Building the Kantorovich potential of three electrons on 10 sites of a diamond lattice

A finite lattice model has three electrons, at most one per site. With coordinates in units of 1/√3, the sites are A (2,3,0), B (3,2,1), C (1,4,1), D (2,1,2), E (0,3,2), F (3,0,3), G (1,2,3), H (3,4,3), J (4,1,4), K (2,3,4). The Coulomb pair energy 120/r is rounded to w = 120, 73, 63, 52, 48, 42, 40 at squared distances r² = 1, 8/3, 11/3, 16/3, 19/3, 8, 9. The mean occupations are ρ = A 0.6, B 0.3, C 0.3, D 0.2, E 0.2, F 0.1, G 0.3, H 0.3, J 0.1, K 0.6. A plan is a mixture of configurations (lists of occupied sites) with these means, and V is the least mean repulsion of any plan. No quantum state with these occupations has less.

The pair energies are
    B   C   D   E   F   G  H   J   K
A 120 120  73  73  48  63 63  42  52
B      73 120  63  73  73 73  63  63
C          63 120  42  73 73  40  63
D              73 120 120 63  73  73
E                  48 120 63  42  73
F                      73 52 120  63
G                         73  63 120
H                             63 120
J                                 73

Given any potential u on the sites, call a configuration's repulsion minus its sum of u its net energy. If c is the lowest of the 120 net energies, averaging gives V ≥ c + Σ u_i ρ_i. Start from u = 0. The lowest configuration is AEJ, so V ≥ c = 73 + 42 + 42 = 157.

If every lowest configuration has at most k electrons in a set S, but ρ(S) > k, raising u on S by δ gains δ(ρ(S) − k), until a fuller configuration ties. Each step scans many sets for an S with a large gain. It lists the configurations that are lowest, then one that ties with them soonest and its present net energy. A site written twice counts double, and is raised by 2δ.
1. S = ABCDEGHK has ρ = 2.8 but gets 2 from AEJ. ADK has 3 there, at 198, so δ = 41. Now u = (41, 41, 41, 41, 41, 0, 41, 41, 0, 41), c = 75, V ≥ 189.8.
2. S = BFG has ρ = 0.7 but gets none from ADK, AEJ, AEK. AGH has 1 there, at 199 − 41 − 41 − 41 = 76, so δ = 1. Now u = (41, 42, 41, 41, 41, 1, 42, 41, 0, 41), c = 75, V ≥ 190.5.
3. S = F has ρ = 0.1 but gets none from ADK, AEJ, AEK, AGH, BCK, BEH, BEK. AFH has 1 there, at 163 − 41 − 1 − 41 = 80, so δ = 5. Now u = (41, 42, 41, 41, 41, 6, 42, 41, 0, 41), c = 75, V ≥ 191.
4. S = CDEFGGJK has ρ = 2.1 but gets at most 2 from ADK, AEJ, AEK, AFH, AFK, AGH, BCK, BEH, BEK, EFH. CDK has 3 there, at 199 − 41 − 41 − 41 = 76, so δ = 1. Now u = (41, 42, 42, 42, 42, 7, 44, 41, 1, 42), c = 73, V ≥ 191.1.

The lowest configurations can now be mixed into ρ, and such a plan attains the bound:
probability | configuration | repulsion | sum of u
0.3 | AGH | 63 + 63 + 73 = 199 | 126
0.2 | BCK | 73 + 63 + 63 = 199 | 126
0.1 | ADK | 73 + 52 + 73 = 198 | 125
0.1 | AEJ | 73 + 42 + 42 = 157 | 84
0.1 | AFK | 48 + 52 + 63 = 163 | 90
0.1 | BEK | 63 + 63 + 73 = 199 | 126
0.1 | CDK | 63 + 63 + 73 = 199 | 126
Hence V = 0.3·199 + 0.2·199 + 0.1·198 + 0.1·157 + 0.1·163 + 0.1·199 + 0.1·199 = 191.1, which is 115.17 below the mean field, Σ_{i<j} w_ij ρ_i ρ_j = 306.27. Relative to that 115.17, the gap was 30% initially, 1.1% after step 1, 0.52% after step 2 and 0.087% after step 3.

An error in the potential leaves the bound valid, at this price:
change | a lowest configuration | change in c | change in Σ u_i ρ_i | loss
u_A + 5 | ADK | −5 | 3 | 2
u_A − 5 | BCK | 0 | −3 | 3
u_B + 5 | BCK | −5 | 1.5 | 3.5
u_B − 5 | ADK | 0 | −1.5 | 1.5
u_G + 5 | AGH | −5 | 1.5 | 3.5
u_G − 5 | ADK | 0 | −1.5 | 1.5
u_D + 5 | ADK | −5 | 1 | 4
u_D − 5 | AEJ | 0 | −1 | 1